A particle in a convex heptagon

The vertices are A(1, 0), B(4, 0), C(6, 2), D(5, 3), E(1, 3), F(0, 2) and G(0, 1). Bound the lowest eigenvalue λ of the continuum −∇² with hard walls.

Bounds are rounded outwards (lower ones down, upper ones up), and mean energies are rounded up. Gaps and errors come from the printed bounds.

Each side has a linear function d that vanishes on it, and a point's distance from it is d/|∇d|.

side | function | length | value at (5/2, 3/2) | length/distance
AB | d₁ = y | 3 | 3/2 | 2
BC | d₂ = y + 4 − x | 2√2 | 3 | 4/3
CD | d₃ = 8 − x − y | √2 | 4 | 1/2
DE | d₄ = 3 − y | 4 | 3/2 | 8/3
EF | d₅ = x + 2 − y | √2 | 3 | 2/3
FG | d₆ = x | 1 | 5/2 | 2/5
GA | d₇ = x + y − 1 | √2 | 3 | 2/3

The area is S = 14.5, the perimeter P = 15.071, and the last column adds up to Q = 8.2333. As d₁ + d₄ = 3, the inradius is R ≤ 3/(1 + 1) ≤ 1.500. With j = 2.4048255… the first zero of J₀, the classical inequalities for convex regions give:

name | inequality | bound
Hersch | λ ≥ (π/2R)² | 1.096
Makai | λ ≥ (πP/4S)² | 0.6663
Faber–Krahn | λ ≥ πj²/S | 1.252
Pólya–Szegő | λ ≤ j²Q/2S | 1.642
Pólya | λ ≤ (πP/2S)² | 2.666

Next, |∇ψ|² = (1/10)(∂xψ + 3∂yψ)² + (1/10)(3∂xψ − ∂yψ)². The longest chords in these directions are 1×(1, 3) (between D and B) and (3/2)×(3, −1) (between F and (9/2, 1/2)). On a chord t×v, the squared derivative along v costs at least π²/t², so λ ≥ π²(1/10 + 2/45) ≥ 1.425.

Barta's bound is the infimum of −∇²φ/φ for a positive φ. With φ = d₁^0.6 d₂^0.5 d₃^0.4 d₄^0.7 d₅^0.4 d₆^0.4 d₇^0.5 that ratio is

0.24/d₁² + 0.5/d₂² + 0.48/d₃² + 0.21/d₄² + 0.48/d₅² + 0.24/d₆² + 0.5/d₇² − 0.6/(d₁d₂) + 0.48/(d₁d₃) + 0.84/(d₁d₄) + 0.48/(d₁d₅) − 0.6/(d₁d₇) + 0.7/(d₂d₄) + 0.8/(d₂d₅) + 0.4/(d₂d₆) − 0.56/(d₃d₄) + 0.32/(d₃d₆) + 0.8/(d₃d₇) − 0.56/(d₄d₅) + 0.7/(d₄d₇) − 0.32/(d₅d₆) − 0.4/(d₆d₇).

Exact Bernstein coefficients on 18 triangles show it to be at least 0.96. At (2.4, 1.4), where d = (1.4, 3, 4.2, 1.6, 3, 2.4, 2.8), it is 0.9634. This bound is below Faber–Krahn's.

Crouzeix–Raviart elements prove λ₂ ≥ 2.71, so Temple's bound is mean − variance/(2.71 − mean). The trial states are d₁d₂d₃d₄d₅d₆d₇ times a polynomial. The mean energy and variance below belong to the polynomial that is best for Temple, and Rayleigh's upper bound has its own.

degree | terms | mean | variance | Temple | Rayleigh | gap/Rayleigh | time
0 | 1 | 1.716 | 0.895 | 0.815 | 1.716 | 53% | 8 ms
1 | 3 | 1.617 | 0.719 | 0.959 | 1.603 | 40% | 9 ms
2 | 6 | 1.607 | 0.527 | 1.129 | 1.562 | 28% | 10 ms
4 | 15 | 1.617 | 0.410 | 1.241 | 1.537 | 19% | 20 ms
6 | 28 | 1.613 | 0.332 | 1.310 | 1.530 | 14% | 30 ms
8 | 45 | 1.603 | 0.273 | 1.356 | 1.5272 | 11% | 50 ms

Lehmann–Goerisch with 671 quintic finite-element functions gives 1.525819 ≤ λ ≤ 1.525825. Measured from the latter, Temple's error at degree 8 is about 120 times Rayleigh's. At G, with 135.0°, ψ grows as r^1.33, but these polynomials as r².